Γ₈⊗(e + t₂) Jahn–Teller model with anharmonicity: lowest level of a sector

An electronic quartet is coupled to five degenerate vibrations aᵢ through Hermitian 4×4 matrices with ΓᵢΓₖ + ΓₖΓᵢ = 2δᵢₖ. Their number of quanta, N = Σaᵢ†aᵢ, has no cut-off, and in units of one quantum
H = N + 0.5N(N − 1) + ΣᵢΓᵢ(aᵢ + aᵢ†).
Enclose the lowest energy E among the states that H connects to a state with no quanta.

Bounds, which may include a small safety margin, are rounded outwards (lower ones down, upper ones up). Gaps, misses and percentage errors come from the printed numbers.

With A = ΣΓᵢaᵢ, anticommutation gives AA† + A†A = 2N + 5. So repeated A† generates a chain from N = 0, along which A†A takes the values 0, 5, 2, 7, 4, …. In this chain d(n) = ⟨n|H|n⟩ and β(n) = ⟨n−1|H|n⟩², counting sites from 0.
d(2j) = 2j + 0.5(2j)(2j−1) = 2j² + j, β(2j) = 2j.
d(2j+1) = (2j+1) + 0.5(2j+1)(2j) = 2j² + 3j + 1, β(2j+1) = 2j+5.
Thus d = 0, 1, 3, 6, 10, 15, 21, 28, … and β = 0, 5, 2, 7, 4, 9, 6, 11, ….

For any weight q > 0, a link can lower the energy by at most qψ(n)² + (β/q)ψ(n−1)², by a completed square. So H ≥ diag R, with R(n) = d(n) − q(n) − β(n+1)/q(n+1) and q(0) = 0. The weights q(2j) = 1.6(2j) and q(2j+1) = 0.5(2j+5) give
R(2j) = 2j² + j − 1.6(2j) − 2 = 2j² − 2.2j − 2,
R(2j+1) = 2j² + 3j + 1 − 0.5(2j+5) − 0.625 = 2j² + 2j − 2.125.
So R = −2, −2.125, −2.2, 1.875, 1.6, … and E ≥ R(2) = −2.2.

Now keep sites 0 to 4 exact. For the tail, q(2j) = 2.5(2j) and q(2j+1) = 2j+5 give
R(2j) = 2j² + j − 2.5(2j) − 1 = 2j² − 4j − 1,
R(2j+1) = 2j² + 3j + 1 − (2j+5) − 0.4 = 2j² + j − 4.4.
Beyond site 4, R(n) ≥ R(6) = 5 ≥ x = −1.997, so there the pivots of H − x, eliminated inwards by p(n) = d(n) − x − β(n+1)/p(n+1), are at least q(n). From q(5) = 9, rounding down:
p(4): 11.997 − 9/9 → 10.997
p(3): 7.997 − 4/10.997 → 7.633
p(2): 4.997 − 7/7.633 → 4.079
p(1): 2.997 − 2/4.079 → 2.506
p(0): 1.997 − 5/2.506 → 0.001
All are positive, so E ≥ −1.997. The state ψ = (50, −45, 15, −5, 1) has Σψ² = 4776 and Σdψ² = 2025 + 675 + 150 + 10 = 2860, and the links subtract 2(2250√5 + 675√2 + 75√7 + 5√4) ≥ 12388.3, so ⟨H⟩ ≤ (2860 − 12388.3)/4776 ≤ −1.995.

The coupling lowers the level by S = d(0) − E ≈ 2.00. Each row is a separate certificate, whose pivots keep more digits than the worked ones.
last site kept | lower (pivots) | upper (chain cut there) | gap/S | time
1 | −3.00 (tail) | −1.79 | 0.61 | 3 ms
2 | −2.001 | −1.957 | 0.022 | 3 ms
3 | −1.9960 | −1.9936 | 0.0012 | 4 ms
4 | −1.99573 | −1.99554 | 9.5e-5 | 4 ms
5 | −1.9956387 | −1.9956363 | 1.2e-6 | 3 ms
6 | −1.995637917 | −1.995637846 | 3.6e-8 | 3 ms
(tail): set by the least R further out.

The bound −2.2 misses by 10% of S, of which 79% is ⟨R⟩ − R(2) and 21% the dropped squares. Uncertified, ⟨N⟩ ≈ 0.538.

Second-order perturbation theory about site 0 gives 0 − 5/1 ≈ −5.000, which is too low by 150% of S. Fourth order adds (5/1²)(5/1 − 2/3) ≈ 21.667, and the sum, 16.667, is too high by 933% of S.

With the couplings scaled by λ, new round weights, and the miss and S taken from each row's upper bound:
λ | bound from the least R | E | its miss/S
0.25 | −0.3000 | [−0.2567, −0.2566] | 17%
0.5 | −1.000 | [−0.769, −0.768] | 30%
1.5 | −3.625 | [−3.352, −3.351] | 8.2%
2 | −5.500 | [−4.804, −4.803] | 15%
3 | −9.20 | [−7.97, −7.96] | 16%